Delsarte–Yudin bounds for 46 particles on the sphere S² with the Gaussian core exp(−15r²)

N = 46 classical particles lie on the unit sphere in ℝ³, and r is the chord between two. The energy E sums exp(−15r²) over all 1035 pairs, and E₀ is its minimum.

Bounds are rounded outwards (lower ones down, upper ones up). Gaps come from the printed bounds, and shares of the gap are rounded so that they add up.

With t = x·y = 1 − r²/2, a pair has f(t) = exp(30t − 30). The zonal polynomials of S² are P₁ = t, P₂ = (3t² − 1)/2, P₃ = (5t³ − 3t)/2, P₄ = (35t⁴ − 30t² + 3)/8, P₅ = (63t⁵ − 70t³ + 15t)/8, P₆ = (231t⁶ − 315t⁴ + 105t² − 5)/16, P₇ = (429t⁷ − 693t⁵ + 315t³ − 35t)/16, … By the addition theorem, each structure factor S_k = 1 + (1/23) Σ_pairs P_k(t) is a sum of squares. For h = Σ c_k P_k,
E = 1058 c₀ − 23 h(1) + Σ_pairs (f − h) + 23 Σ_(k≥1) c_k S_k,
so E₀ ≥ 1058 c₀ − 23 h(1) if h ≤ f and c₁, c₂, … ≥ 0.

Where should h touch f? The uniform moments are ⟨t^j⟩ = 0, 1/3, 0, 1/5, 0, 1/7, 0, 1/9, 0, … If S₁ to S_m vanished, a particle's 45 partners would have Σ t^j = 46⟨t^j⟩ − 1 = −1, 43/3, −1, 41/5, −1, 39/7, −1, 37/9, −1, … up to j = m. Rule m, the Gauss or Radau quadrature for these sums, puts w partners at each root t of a polynomial. As f's derivatives are nonnegative, its Hermite interpolant there is an h ≤ f. Each has c_k ≥ 0, and proves E₀ ≥ 23 Σ w f. The last column is the rule's own 1 + Σ w P_(m+1)(t), which no real configuration can make negative. The table skips some m, and its entries are calculated from the unrounded t and w.
m | polynomial | t (w) | f(t) | lower bound | S_(m+1)
1 | 45t + 1 | −0.022 (45) | 4.804×10⁻¹⁴ | 4×10⁻¹¹ | −21
2 | (t + 1)(33t − 10) | −1 (11.23), 10/33 (33.77) | 8.8×10⁻²⁷, 8.304×10⁻¹⁰ | 6×10⁻⁷ | −23
3 | 63t² + 3t − 20 | −0.588 (22.44), 0.540 (22.56) | 2.1×10⁻²¹, 1.020×10⁻⁶ | 0.0005 | −16
4 | (t + 1)(50t² − 17t − 10) | −1 (4.98), −0.308 (22.97), 0.648 (17.06) | 8.8×10⁻²⁷, 9.0×10⁻¹⁸, 2.627×10⁻⁵ | 0.01 | −16
7 | 525t⁴ + 70t³ − 420t² − 30t + 39 | −0.866 (7.7), −0.365 (14.45), 0.292 (14.54), 0.806 (8.31) | 4.8×10⁻²⁵, 1.7×10⁻¹⁸, 5.955×10⁻¹⁰, 0.002936 | 0.561 | −9.4
9 | 1323t⁵ + 315t⁴ − 1330t³ − 210t² + 255t + 15 | −0.912 (5.12), −0.566 (10.37), −0.057 (12.42), 0.459 (10.75), 0.837 (6.34) | 1.2×10⁻²⁵, 4.0×10⁻²¹, 1.686×10⁻¹⁴, 9.033×10⁻⁸, 0.007621 | 1.110 | −5.8
10 | (t + 1)(924t⁵ − 105t⁴ − 840t³ + 70t² + 140t − 5) | −1 (1.16), −0.821 (6.7), −0.443 (10.27), 0.035 (11.28), 0.499 (9.63), 0.843 (5.94) | 8.8×10⁻²⁷, 1.9×10⁻²⁴, 1.6×10⁻¹⁹, 2.703×10⁻¹³, 2.967×10⁻⁷, 0.009058 | 1.238 | −3.2
11 | 1155t⁶ + 693t⁵ − 1260t⁴ − 630t³ + 315t² + 105t − 10 | −0.947 (3.11), −0.727 (6.89), −0.364 (9.59), 0.080 (10.45), 0.513 (9.13), 0.845 (5.82) | 4.3×10⁻²⁶, 3.1×10⁻²³, 1.7×10⁻¹⁸, 1.022×10⁻¹², 4.579×10⁻⁷, 0.009518 | 1.275 | 3.4
At m = 12, the rule has a root outside (−1, 1). Rule 11 has S₁₃ = 11, S₁₄ = −2.6, S₁₅ = −3.3, S₁₆ = 1.7, S₁₇ = −0.71.

For an explicit h of degree 7, round the nodes to −0.9, −0.9, −0.4, −0.4, 0.3, 0.3, 0.8, 0.8 (doubled where h is tangent). Calculated unrounded and shown to 6 decimals (or to one digit where that would give 0), f's divided differences are
order 0: 2×10⁻²⁵, 2×10⁻²⁵, 6×10⁻¹⁹, 6×10⁻¹⁹, 8×10⁻¹⁰, 8×10⁻¹⁰, 0.002479, 0.002479
order 1: 5×10⁻²⁴, 1×10⁻¹⁸, 2×10⁻¹⁷, 1×10⁻⁹, 2×10⁻⁸, 0.004958, 0.074363
order 2: 2×10⁻¹⁸, 3×10⁻¹⁷, 2×10⁻⁹, 3×10⁻⁸, 0.009915, 0.13881
order 3: 6×10⁻¹⁷, 1×10⁻⁹, 4×10⁻⁸, 0.008262, 0.25779
order 4: 1×10⁻⁹, 3×10⁻⁸, 0.006885, 0.20794
order 5: 3×10⁻⁸, 0.00405, 0.167545
order 6: 0.002382, 0.096174
order 7: 0.055171
h = 2×10⁻²⁵ + (5×10⁻²⁴)(t + 0.9) + (2×10⁻¹⁸)(t + 0.9)² + (6×10⁻¹⁷)(t + 0.9)²(t + 0.4) + (1×10⁻⁹)(t + 0.9)²(t + 0.4)² + (3×10⁻⁸)(t + 0.9)²(t + 0.4)²(t − 0.3) + 0.002382(t + 0.9)²(t + 0.4)²(t − 0.3)² + 0.055171(t + 0.9)²(t + 0.4)²(t − 0.3)²(t − 0.8)
= −0.000487 + 0.000373t + 0.009339t² − 0.000343t³ − 0.054477t⁴ − 0.031648t⁵ + 0.068588t⁶ + 0.055171t⁷
= 0.001529 + 0.004994 P₁ + 0.007757 P₂ + 0.009203 P₃ + 0.008926 P₄ + 0.007298 P₅ + 0.004751 P₆ + 0.002058 P₇.
Here f − h = (t + 0.9)²(t + 0.4)²(t − 0.3)²(t − 0.8)² f⁽⁸⁾(ξ)/40320 ≥ 0, h(1) = 0.046516 and E₀ ≥ 0.54.

Rule 11 violates S₁₄ ≥ 0. Linear programs go further, with h ≤ f proved in interval arithmetic.
degree | k > 11 held at S_k ≈ 0 | nearest shells t (w) with w ≥ 0.01, uncertified | lower bound | next S_k ≤ −0.002 (k ≤ 32) | seconds
14 | 14 | 0.083 (10.36), 0.514 (9.1), 0.845 (5.82) | 1.276 | S₁₅ = −5.8 | 0.1
15 | 14, 15 | 0.105 (9.52), 0.518 (8.94), 0.845 (5.8) | 1.282 | S₁₆ = −4.8 | 0.1
16 | 14, 15, 16 | 0.152 (7.15), 0.522 (8.68), 0.845 (5.77) | 1.288 | S₁₇ = −5.4 | 0.1
17 | 14, 15, 16, 17 | 0.26 (3.89), 0.531 (8.1), 0.846 (5.74) | 1.295 | S₁₈ = −4.5 | 0.1
32 | 14, 15, 16, 17, 18, 19, 20, 23, 24, 28, 29, 30, 31, 32 | 0.436 (4.91), 0.568 (4.86), 0.847 (5.67) | 1.309 | – | 0.2

The best of 1000 numerical descents has, numerically, the point group C2, 23 kinds of site and the Delaunay coordinations 5 (×12), 6 (×34), with t from −1 to 0.873. Its verified energy gives 1.309 ≤ E₀ ≤ 1.422. Relative to the upper bound, the gap is 100% at degree 1, 100% at 2, 100% at 3, 99% at 4, 61% at 7, 22% at 9, 13% at 10, 10% at 11, 10% at 14, 9.8% at 15, 9.4% at 16, 8.9% at 17 and 7.9% at 32.

Of the remaining gap of 0.113, Σ (f − h) supplies 54.6% (all shares are uncertified, and from unrounded values). Here the trial's pairs are assigned to the relaxed optimum's nearest shell in t, for the first 7 of 14:
r | partners, relaxed | partners, trial | share of gap
0.554 | 5.67 | 5.74 | 51.2%
0.929 | 4.86 | 4.96 | 2.4%
1.062 | 4.91 | 2.96 | 0.1%
1.097 | 0.15 | 2.26 | 0.1%
1.348 | 7.69 | 7.52 | 0.6%
1.490 | 3.98 | 3.78 | 0.2%
1.630 | 1.17 | 2.39 | under 0.1%
The S_k supply 45.4%, with 14.5% from those that the next table leaves out. Forbidding P_k at degree 32 adds the last column to the relative gap. A 0 means zero within the solvers' tolerance.
k | c_k | relaxed S_k | trial S_k | share of gap | loss
1 | 0.0164 | 0 | 3.0×10⁻⁵ | under 0.1% | 92%
2 | 0.0248 | 0 | 0.0017 | 0.9% | 92%
8 | 0.0123 | 0 | 0.018 | 4.5% | 45%
9 | 0.00690 | 0 | 0.029 | 4.1% | 28%
10 | 0.00305 | 0 | 0.045 | 2.8% | 11%
11 | 0.000844 | 0 | 0.60 | 10.3% | 2.2%
12 | 0 | 6.2 | 5.9 | 0% | 0
13 | 0 | 4.6 | 3.0 | 0% | 0
14 | 0.000328 | 0 | 0.52 | 3.5% | 1.0%
16 | 0.000700 | 0 | 0.33 | 4.8% | 1.1%

No slack term can exceed the gap, so a ground state has every r ≥ 0.32 (by interval bounds on the last f − h; the trial's least is 0.503) and S₁ ≤ 0.113/(23c₁) ≤ 0.30, or |Σx| ≤ 3.8.